An exciton in a spherical nanocrystal with an ionized acceptor

An electron (1) and a hole (2) have the mass ratio m₂/m₁ = 7. In excitonic units, without image forces, H = −0.4375∇₁² − 0.0625∇₂² + 1/r₁ − 1/r₂ − 1/r₁₂, in the continuum ball r < 1.5, with ψ = 0 at its wall. Enclose E, the lowest L = 0 level.

Bounds are rounded outwards (lower ones, floors and orbital energies down, and upper ones and Ritz values up). Gaps and differences come from the printed numbers.

With T₁ and T₂ the kinetic terms, 0.4T₁ + 0.04T₂ − 1/r₁₂ is hydrogen-like with 1/μ = 0.355, so it's at least −μ/2 ≥ −1.409. The rest, with 0.6T₁ and 0.96T₂, has independent particles. Their orbitals, bounded by local energies and named as in hydrogen, put floors under the first levels. The last column is an estimate from above, from the largest basis below.
level | orbitals | their energies | floor | Ritz value
1 | 1s 1s | 2.620, −4.167 | −2.956 | −2.063
2 | 1s 2s | 2.620, −1.020 | 0.191 | 1.077
3 | 2s 1s | 6.572, −4.167 | 0.996 | 2.380
4 | 2p 2p | 3.554, −1.032 | 1.113 | 2.830
5 | 1s 3s | 2.620, 0.070 | 1.281 | 3.748
Given a floor ρ under level 2, Temple's inequality is E ≥ ⟨H⟩ − variance/(ρ − ⟨H⟩) for ⟨H⟩ < ρ. Lehmann's method optimizes it, and can use any later floor that exceeds the previous level's Ritz value, as at level 2.

Let x₁, x₂ and x₁₂ be the distances in units of the radius. Trial functions are (1 − x₁)(1 − x₂) times a polynomial Q in them.
Q = 1 has, in the unit ball, ⟨−½∇₁²⟩ = 5, ⟨−½∇₂²⟩ = 5, ⟨1/x₁⟩ = 5/2, ⟨1/x₂⟩ = 5/2 and ⟨1/x₁₂⟩ = 25/14. In H these count 7/18, 1/18, 2/3, −2/3 and −2/3 times. So ⟨H⟩ ≈ 1.9444 + 0.2778 + 1.6667 − 1.6667 − 1.1905, and E ≤ 1.032. That is above the floor 0.191, so Temple's bound is void.
Q = −1 + x₂ has ⟨−½∇₁²⟩ = 5, ⟨−½∇₂²⟩ = 7, ⟨1/x₁⟩ = 5/2, ⟨1/x₂⟩ = 7/2 and ⟨1/x₁₂⟩ = 133/66. So ⟨H⟩ ≈ 1.9444 + 0.3889 + 1.6667 − 2.3333 − 1.3434, and E ≤ 0.324. That is above the floor 0.191, so Temple's bound is void.
Q = −3 − x₁ + 10x₂ + x₁x₂ − 8x₂² has ⟨−½∇₁²⟩ = 973/185, ⟨−½∇₂²⟩ = 3633/185, ⟨1/x₁⟩ = 413/185, ⟨1/x₂⟩ = 1092/185 and ⟨1/x₁₂⟩ = 22155/10582. So ⟨H⟩ ≈ 2.0453 + 1.0910 + 1.4883 − 3.9351 − 1.3958, and E ≤ −0.706. With variance 9.021, Temple subtracts 9.021/0.8973: E ≥ −10.8, which is weaker than level 1's floor.

All Q up to a given degree, with gaps relative to ⟨1/r₁₂⟩ ≈ 1.61:
degree | functions | level whose floor is used | Lehmann lower | Ritz upper | relative gap | seconds, given the integrals
0 | 1 | – | no bound | 1.032 | – | 0.004
1 | 4 | 2 | −35 | 0.0 | 22 | 0.007
2 | 10 | 2 | −7.3 | −0.8 | 4.0 | 0.007
3 | 20 | 2 | −5.2 | −1.51 | 2.3 | 0.008
4 | 35 | 2 | −4.1 | −1.87 | 1.4 | 0.009
5 | 56 | 2 | −2.85 | −2.016 | 0.52 | 0.01
7 | 120 | 2 | −2.091 | −2.0628 | 0.018 | 0.01
9 | 220 | 2 | −2.06442 | −2.06392 | 3.1e-4 | 0.04
The first of these printed bounds to beat the floor −2.956 is at degree 5.

At degree 5, keeping only some powers of x₁₂, with the best Ritz value standing for E:
powers | functions | Lehmann | Ritz | E − Lehmann | Ritz − E
0 only | 21 | −3.1 | −1.998 | 1.0 | 0.066
0, 2, 4 | 34 | −3.1 | −2.009 | 1.0 | 0.055
0, 1 | 36 | −2.91 | −2.015 | 0.85 | 0.049

The best function's kinetic energies are 1.935 and 4.033, and the central charge contributes 1.601 and −8.022 (uncertified). As the radius varies:
radius | lower | upper
0.9 | 1.44012 | 1.44016
1.2 | −0.96199 | −0.96189
1.5 | −2.06442 | −2.06392
1.8 | −2.6623 | −2.6589
So E changes sign between 0.9 and 1.2.